Frustrating spins 1/2 and 1 on a polyhedron of 6 triangles and 2 quadrilaterals

Sites 1…6 have spin s = 1; site 7 has spin s = 1/2. H = Σ J Sᵢ·Sⱼ over 13 bonds:
J = 3 on 2–4, 3–4, 4–5, 4–6
J = 2 on 1–7, 2–7, 3–7, 5–7, 6–7
J = x on 1–2, 1–5, 2–3, 5–6
As x rises from 0, bound the first point x* at which the ground state's total spin changes.

Bounds are rounded outwards (lower ones down, upper ones up), and the intercepts and slopes of the states' lines are rounded up. Percentages come from the printed bounds.

Write H = A + xB. For x ≤ 0, Lieb–Mattis applies to the sublattices {1,2,3,5,6} and {4,7}, of spins 5×1 = 5 and 1 + 1/2 = 3/2, so S = 7/2. Let E be the lowest energy with S = 7/2, and F that of the other 6 sectors. Certified diagonalization (<0.1 s) gives, at x = 0:
S | multiplets | energy ≥ | slope ⟨B⟩ ≤
1/2 | 51 | −15.001 | −2.201
3/2 | 76 | −19.001 | −0.499
5/2 | 69 | −19.940 | 1.390
7/2 | 44 | −20.953 | 3.892
9/2 | 20 | −11.149 | 3.873
11/2 | 6 | 1.433 | 3.902
13/2 | 1 | 16.999 | 4.001

Split B into solvable pieces, with S(…) summing spins:
  S₂·S(1,3) ≥ −1×(2 + 1) = −3; likewise S₅·S(1,6)
So B ≥ −2×3 = −6. By Weyl, F ≥ −19.94 − 6x while E's state at x = 0 gives E ≤ −20.952 + 3.892x, so x* ≥ 1.012/9.892 ≥ 0.102.

E and F are concave, so they lie above their chords and below their states' lines ⟨A⟩ + x⟨B⟩. The spin holds while one of E's lines is under F's chords, and has changed once one of F's lines is under E's chords. A coarse scan first finds the spin changed at x = 1, so start there.
x = 1: E ≥ −17.097 with line −20.903 + 3.808x, and F ≥ −19.802 (S = 3/2) with line −18.679 − 1.122x.
  −20.952 + 3.892x minus F's chord is −1.012 at 0 and 2.742 at 1, so x* ≥ 1×1.012/3.754 ≥ 0.26.
  S = 5/2's line from x = 0, −19.939 + 1.39x, minus E's chord is 1.014 at 0 and −1.452 at 1, so x* ≤ 1×1.014/2.466 ≤ 0.42.
x = 0.3: E ≥ −19.788 with line −20.949 + 3.874x, and F ≥ −19.562 (S = 5/2) with line −19.902 + 1.139x.
  [0, 0.3] is safe: at worst, at 0.3, −19.786 < −19.562.
  −20.949 + 3.874x minus F's chord is −0.2248 at 0.3 and 2.727 at 1, so x* ≥ 0.3 + 0.7×0.2248/2.9518 ≥ 0.353.
  −19.902 + 1.139x minus E's chord is 0.2277 at 0.3 and −1.666 at 1, so x* ≤ 0.3 + 0.7×0.2277/1.8937 ≤ 0.385.
x = 0.4: E ≥ −19.401 with line −20.947 + 3.867x, and F ≥ −19.452 (S = 5/2) with line −19.875 + 1.06x.
  −20.947 + 3.867x minus F's chord is −0.2249 at 0.3 and 0.0518 at 0.4, so x* ≥ 0.3 + 0.1×0.2249/0.2767 ≥ 0.3812.
  −19.875 + 1.06x minus E's chord is 0.231 at 0.3 and −0.05 at 0.4, so x* ≤ 0.3 + 0.1×0.231/0.281 ≤ 0.3823.

So 0.3812 ≤ x* ≤ 0.3823. The width is 0.29% of the lower end, and Weyl's bound reached 27% of that end. To first order in x, S = 5/2 would cross at (−19.94 + 20.953)/(3.892 − 1.39) ≈ 0.405. Classical spins start to cant near 0.377. Further diagonalization finds a ground state with S = 5/2 at x = 0.383; S = 3/2 at x = 1 and 2; S = 1/2 at x = 3, 4, 6, 10 and 20.